Relaxation rate of a birth–death process with cooperative self-activation

A count n = 0, 1, 2, … rises by one at rate b(n) = 1 + 6n²/(n² + 36) (inflow + cooperative self-activation) and falls by one at rate d(n) = 0.5n + 6n²/(n² + 16) (decay + sigmoidal predation). Bound the generator's gap Δ, with no cut-off on n.

Bounds are rounded outwards (lower ones down, upper ones up). Percentages come from the printed bounds.

For any observable f, the differences f(n+1) − f(n) decay under a tridiagonal matrix whose row n is −d(n), a(n) = b(n) + d(n+1), −b(n+1). Constants drop out, so its lowest level is Δ. A positive trial vector with successive ratios v(n) gives Chen's Barta-type bound Δ ≥ inf κ(n), κ = a(n) − d(n)/v(n−1) − b(n+1)v(n).
With v = 1, κ = (n⁸ + 4n⁷ + 110n⁶ − 164n⁵ + 3021n⁴ + 6960n³ + 65876n² + 338688n + 500544)/[2(n² + 16)(n² + 2n + 37)(n² + 2n + 17)(n² + 36)], and runs 0.6908, 0.9092, 0.86, 0.6938, 0.5457, 0.4543, 0.4104, 0.3957, 0.3965, 0.4042, …. Its least value is at n = 7, so Δ ≥ 0.395.
With v = 11/10, κ runs 0.5746, 0.8268, 0.84, 0.7420, 0.6543, 0.6142, …. Its least value is at n = 0, so Δ ≥ 0.574.

From π(n+1)/π(n) = b(n)/d(n+1), the equilibrium π runs 0.304, 0.356, 0.188, 0.082, 0.036, 0.017, 0.0081, 0.0040, 0.0020, …, with median 1. Hardy's inequality gives Δ ≥ 1/(4B), where B is the largest product of a tail's probability and the resistance Σ1/(πb) between it and the median. From the unrounded π, the largest on each side are 1/b(0) = 1 for n = 0 and 0.151 × 5.73 for n ≥ 3. So Δ ≥ 1/(4 × 1) ≥ 0.250.

To force κ ≥ x, take p(n) = b(n+1)v(n) from the pivots p(n) = a(n) − x − b(n)d(n)/p(n−1). Long values of b, d and a are shown to five digits, but used unrounded:
n | b | d | a | p at x = 0.72, rounded down | at 0.73, up
0 | 1 | 0 | 63/34 | 1.13 | 1.13
1 | 43/37 | 29/34 | 622/185 | 1.76 | 1.76
2 | 1.6 | 2.2 | 5.26 | 2.54 | 2.53
3 | 2.2 | 3.66 | 7.2 | 3.3 | 3.29
4 | 37/13 | 5 | 9.0047 | 3.97 | 3.95
5 | 211/61 | 505/82 | 8416/793 | 4.52 | 4.49
6 | 4 | 93/13 | 1563/130 | 4.97 | 4.92
7 | 379/85 | 1043/130 | 1127/85 | 5.34 | 5.26
8 | 4.84 | 8.8 | 14.350 | 5.65 | 5.53
9 | 67/13 | 1845/194 | 5778/377 | 5.93 | 5.74
10 | 92/17 | 295/29 | 16.211 | 6.2 | 5.9
11 | 883/157 | 2959/274 | 17.024 | 6.5 | 6
12 | 5.8 | 11.4 | 6579/370 | 6.88 | 6.04
13 | 1219/205 | 4433/370 | 18.494 | 7.41 | 5.97
14 | 176/29 | 665/53 | 19.171 | – | 5.69
15 | 179/29 | 6315/482 | 9771/493 | – | 4.88
16 | 457/73 | 232/17 | 20.446 | – | 2.21
17 | 2059/325 | 8653/610 | 21.053 | – | −20.3
As p(13) ≥ (6/5)b(14), continue with v = 6/5. Then κ(14 + j) − 0.72 is at least a ratio of polynomials with no negative coefficient, so Δ ≥ 0.72. The pivot −20.3 shows that a finite block has a level at or below 0.73, so Δ ≤ 0.73.

The same two tests, with x optimized:
pivots kept | tail v | Δ ≥ | Δ ≤ | width over the best upper bound | seconds
3 | 6/5 | 0.680 | 1.14 | 63% | 0.6
7 | 7/6 | 0.708 | 0.824 | 16% | 0.6
10 | 11/10 | 0.7235 | 0.758 | 4.7% | 0.5
13 | 11/10 | 0.7253 | 0.7341 | 1.2% | 0.5
16 | 21/20 | 0.726366 | 0.7278 | 0.20% | 0.6
20 | 21/20 | 0.726402 | 0.726484 | 0.011% | 0.6
23 | 21/20 | 0.726405 | 0.726413 | 0.0011% | 0.6

So 0.726405 ≤ Δ ≤ 0.726413, a width of 0.0011% of the upper bound. Hardy reaches 34% of that bound, and v = 11/10 reaches 79%. The test function n has ⟨b⟩/Var n ≈ 1.43/1.93, about 1.02 times that bound (uncertified).